The anatomy of a DQG certificate for CCl⁺ at 2.2 Å, (8e, 7o)

The bond is stretched from 1.54 to 2.2 Å. H is the Coulomb Hamiltonian of 8 electrons in the 7 natural orbitals of a ¹A₁ CASSCF/cc-pVDZ solution, with 7 inner orbitals (5 a₁, 1 b₁, 1 b₂) kept full. This finite model is defined by its integrals in double precision, and its lower bounds say nothing about the continuum.

Orbitals (C2v labels; main atomic weights):
1 (a₁): σ; C 2s 79%, Cl 3p 18%
2 (b₁), 3 (b₂): π; Cl 3p 87%, C 2p 13%
4 (a₁): σ; Cl 3p 50%, C 2p 31%
5 (b₁), 6 (b₂): π*; C 2p 86%, Cl 3p 13%
7 (a₁): σ*; C 2p 64%, Cl 3p 31%

The determinant Φ with occupations |2222000⟩ lies at −496.7285 hartree. E is H's lowest singlet eigenvalue, in millihartree (mEh) from there, and −E will be called the correlation energy. Which spin and symmetry blocks of the D, Q and G conditions carry the lower bound, and which squares hold its slack?

Energy bounds are rounded outwards (lower ones down, upper ones up). The gaps and percentages that follow come from the printed numbers, except the channels' shares in Φ and Ψ, which are rounded to add up to 100%.

⟨H⟩ is linear in the one- and two-electron density matrices (the moments), so its minimum under conditions that every state obeys is a lower bound, here certified in interval arithmetic. The minimizing moments are called the optimum. With annihilators a, occupations n = a†a and their total N, ⟨B†B⟩ ≥ 0 for any linear combination B of monomials aa (D), a†a† (Q) or a†a (G). For aaa (T1) or a†aa (T2), the three-electron terms cancel in ⟨B†B + BB†⟩ ≥ 0. T2′ is ⟨B†B + CC†⟩ ≥ 0, where C is of type a†aa and B adds single annihilators to it. The moments are spin-invariant, and obey the sum rules ⟨X(N − 8)⟩ = ⟨XS_z⟩ = 0 for X = 1 or a†a. So the 8 electrons form 10 singlet and 18 triplet pairs, and the 6 holes 6 and 9. The singlet operators are P(p,q) = (a_p↑a_q↓ + a_q↑a_p↓)/√2, P(p,p) = a_p↑a_p↓ and C(p,q) = (a†_p↑a_q↑ + a†_p↓a_q↓)/√2, and the triplets are represented by R(p,q) = a_p↑a_q↑ and M(p,q) = a†_p↑a_q↓. Each condition thus splits into a singlet and a triplet channel, which are matrices with a row for each operator.

Full CI (142 ¹A₁ functions) gives a state Ψ with the leading weights |2222000⟩ 0.800, |2112110⟩ 0.030, |2121101⟩ 0.024, |2211011⟩ 0.024, |2220002⟩ 0.018, |2022200⟩ 0.013 and occupations 1.940, 1.885, 1.885, 1.871, 0.146, 0.146, 0.128. Ψ proves E ≤ −169.53 and is numerically exact, so a lower bound's gap to that is its own slack. DQG gives E ≥ −188.59 in 0.1 s, a gap of 19.06 mEh, or 11% of the correlation energy.

The multipliers found write H − L = Σ w B†B, with L the bound and w ≥ 0 in mEh, up to the sum rules and the spin average. So in Φ the squares add up to −L = 188.59 mEh. These are the largest, with the leading terms of each normalized B (all such details are uncertified).
block | terms of B that annihilate Φ | its other terms | w | ⟨B†B⟩ in Φ | product
G singlet A₁ | 0.50 C(4,7) + 0.31 C(2,5) − 0.31 C(3,6) + … | 0.27 C(1,1) − 0.19 C(2,2) − 0.19 C(3,3) + 0.18 C(7,4) + 0.18 C(5,2) + … | 1069 | 0.12 | 128
Q singlet A₁ | 0.78 P†(1,1) − 0.50 P†(1,4) + 0.23 P†(4,4) + … | 0.15 P†(5,5) + 0.15 P†(6,6) + 0.10 P†(7,7) | 706 | 0.053 | 37.4
Q singlet A₁ | 0.62 P†(2,2) + 0.62 P†(3,3) − 0.27 P†(2,5) + … | 0.07 P†(5,5) + 0.07 P†(6,6) + 0.07 P†(7,7) | 265 | 0.015 | 3.98
That is 90% of the sum.

In Ψ they add up to the gap, and the bound would be exact if every B annihilated Ψ. These are the largest there.
block | terms of B that annihilate Φ | its other terms | w | ⟨B†B⟩ in Ψ | product
G singlet A₁ | 0.50 C(4,7) + 0.31 C(2,5) − 0.31 C(3,6) + … | 0.27 C(1,1) − 0.19 C(2,2) − 0.19 C(3,3) + 0.18 C(7,4) + 0.18 C(5,2) + … | 1069 | 0.0076 | 8.12
Q singlet A₁ | 0.78 P†(1,1) − 0.50 P†(1,4) + 0.23 P†(4,4) + … | 0.15 P†(5,5) + 0.15 P†(6,6) + 0.10 P†(7,7) | 706 | 0.0027 | 1.91
G triplet A₁ | 0.71 M(1,1) − 0.53 M(1,4) − 0.27 M(4,1) + … | 0.02 M(7,4) + … | 663 | 0.0018 | 1.19
G singlet A₁ | 0.92 C(1,7) + 0.29 C(1,4) + … | −0.09 C(4,4) + 0.08 C(7,1) + 0.06 C(2,2) + 0.06 C(3,3) − 0.03 C(7,4) + … | 94.9 | 0.011 | 1.04
That is 64% of the sum.

Each channel's share of those two sums, over all its squares before rounding, and the bound without it:
channel | rows | in Φ | in Ψ | E ≥ without it | factor on the gap
D singlet | 28 | 2% | 1% | −191.1 | ×1.13
D triplet | 21 | < 1% | < 1% | −188.59 | ×1.00
Q singlet | 28 | 28% | 21% | −228.0 | ×3.07
Q triplet | 21 | 1% | 5% | −190.2 | ×1.08
G singlet | 49 | 67% | 63% | −986 | ×42.8
G triplet | 49 | 2% | 10% | −216.6 | ×2.47

Without the G singlet, the optimum violates G, for example on orbitals 2 [π], 4 [σ], 5 [π*] and 7 [σ*]. Take B₁ = a†₇↓a₄↓, B₂ = a†₅↓a₂↓ and B₃ = a†₄↑a₇↑.
rounded mean of | Ψ | optimum
B₁†B₁ = n₄↓(1−n₇↓) = n₄↓ − n₄↓n₇↓ | 0.925 | 0.621
B₂†B₂ = n₂↓(1−n₅↓) = n₂↓ − n₂↓n₅↓ | 0.926 | 0.602
B₃†B₃ = (1−n₄↑)n₇↑ = n₇↑ − n₄↑n₇↑ | 0.053 | 0.347
B₁†B₂ = a†₄↓a₇↓a†₅↓a₂↓ = −a†₄↓a†₅↓a₇↓a₂↓ | 0.042 | 0.052
B₁†B₃ = a†₄↓a₇↓a†₄↑a₇↑ = a†₄↑a†₄↓a₇↓a₇↑ | −0.134 | −0.450
B₂†B₃ = a†₂↓a₅↓a†₄↑a₇↑ = a†₂↓a†₄↑a₇↑a₅↓ | −0.079 | −0.371
For B = B₁ + B₂ + 2B₃, the last column gives ⟨B†B⟩ = 0.621 + 0.602 + 4×0.347 + 2×0.052 − 4×0.450 − 4×0.371 = −0.569, against 1.295 in Ψ.

Without the Q singlet, the optimum violates Q, for example on orbitals 2, 3 [π]. Take B₁ = a†₂↑a†₂↓ and B₂ = a†₃↑a†₃↓.
rounded mean of | Ψ | optimum
B₁†B₁ = (1−n₂↑)(1−n₂↓) = 1 − n₂↑ − n₂↓ + n₂↑n₂↓ | 0.020 | −0.005
B₂†B₂ = (1−n₃↑)(1−n₃↓) = 1 − n₃↑ − n₃↓ + n₃↑n₃↓ | 0.020 | −0.005
B₁†B₂ = a₂↓a₂↑a†₃↑a†₃↓ = a†₃↑a†₃↓a₂↓a₂↑ | 0.002 | −0.063
The last column's −0.005 for B₁ is already impossible, and the cross term makes it worse. For B = B₁ + B₂, ⟨B†B⟩ = −0.005 − 0.005 − 2×0.063 = −0.136, against 0.044 in Ψ.

Without the G triplet, the optimum violates G, for example on orbital 1 [σ]. For B = a†₁↑a₁↓, B†B = (1−n₁↑)n₁↓ = n₁↓ − n₁↑n₁↓ has the mean 0.010 in Ψ, but −0.025 in that optimum.

Without the D singlet, the optimum violates D, for example on orbitals 4 [σ], 6 [π*] and 7 [σ*]. Take B₁ = a₄↓a₄↑, B₂ = a₆↓a₆↑ and B₃ = a₇↓a₇↑.
rounded mean of | Ψ | optimum
B₁†B₁ = n₄↑n₄↓ | 0.898 | 0.876
B₂†B₂ = n₆↑n₆↓ | 0.036 | 0.039
B₃†B₃ = n₇↑n₇↓ | 0.030 | 0.036
B₁†B₂ = a†₄↑a†₄↓a₆↓a₆↑ | −0.047 | −0.068
B₁†B₃ = a†₄↑a†₄↓a₇↓a₇↑ | −0.134 | −0.157
B₂†B₃ = a†₆↑a†₆↓a₇↓a₇↑ | 0.013 | −0.018
For B = B₁ + 3B₂ + 4B₃, the last column gives ⟨B†B⟩ = 0.876 + 9×0.039 + 16×0.036 − 6×0.068 − 8×0.157 − 24×0.018 = −0.293, against 0.660 in Ψ.

Without the Q triplet, the optimum violates Q, for example on orbitals 2, 3 [π] and 5, 6 [π*]. Take B₁ = a†₅↑a†₆↑ and B₂ = a†₂↑a†₃↑.
rounded mean of | Ψ | optimum
B₁†B₁ = (1−n₅↑)(1−n₆↑) = 1 − n₅↑ − n₆↑ + n₅↑n₆↑ | 0.868 | 0.835
B₂†B₂ = (1−n₂↑)(1−n₃↑) = 1 − n₂↑ − n₃↑ + n₂↑n₃↑ | 0.011 | −0.001
B₁†B₂ = a₆↑a₅↑a†₂↑a†₃↑ = a†₂↑a†₃↑a₆↑a₅↑ | 0.066 | 0.082
The last column's −0.001 for B₂ is already impossible, and the cross term makes it worse. For B = B₁ − 7B₂, ⟨B†B⟩ = 0.835 − 49×0.001 − 14×0.082 = −0.362, against 0.483 in Ψ.

Dropping a single symmetry block of G gives these lower bounds, and factors on the gap.
symmetry | rows | singlet | triplet
A₁ | 17 | −986 (×42.8) | −216.3 (×2.45)
A₂ | 8 | −188.74 (×1.01) | −188.59 (×1.00)
B₁ | 12 | −190.9 (×1.12) | −188.60 (×1.00)
B₂ | 12 | −190.9 (×1.12) | −188.60 (×1.00)

Adding three-index channels to DQG, one at a time:
added | rows | E ≥ | gap closed | seconds
T1 doublet | 112 | −183.97 | 24% | 0.2
T1 quartet | 35 | −188.34 | 1.3% | 0.1
T2′ doublet | 350 | −174.47 | 74% | 0.6
T2′ quartet | 147 | −181.85 | 35% | 0.1
all four | 644 | −174.47 | 74% | 0.7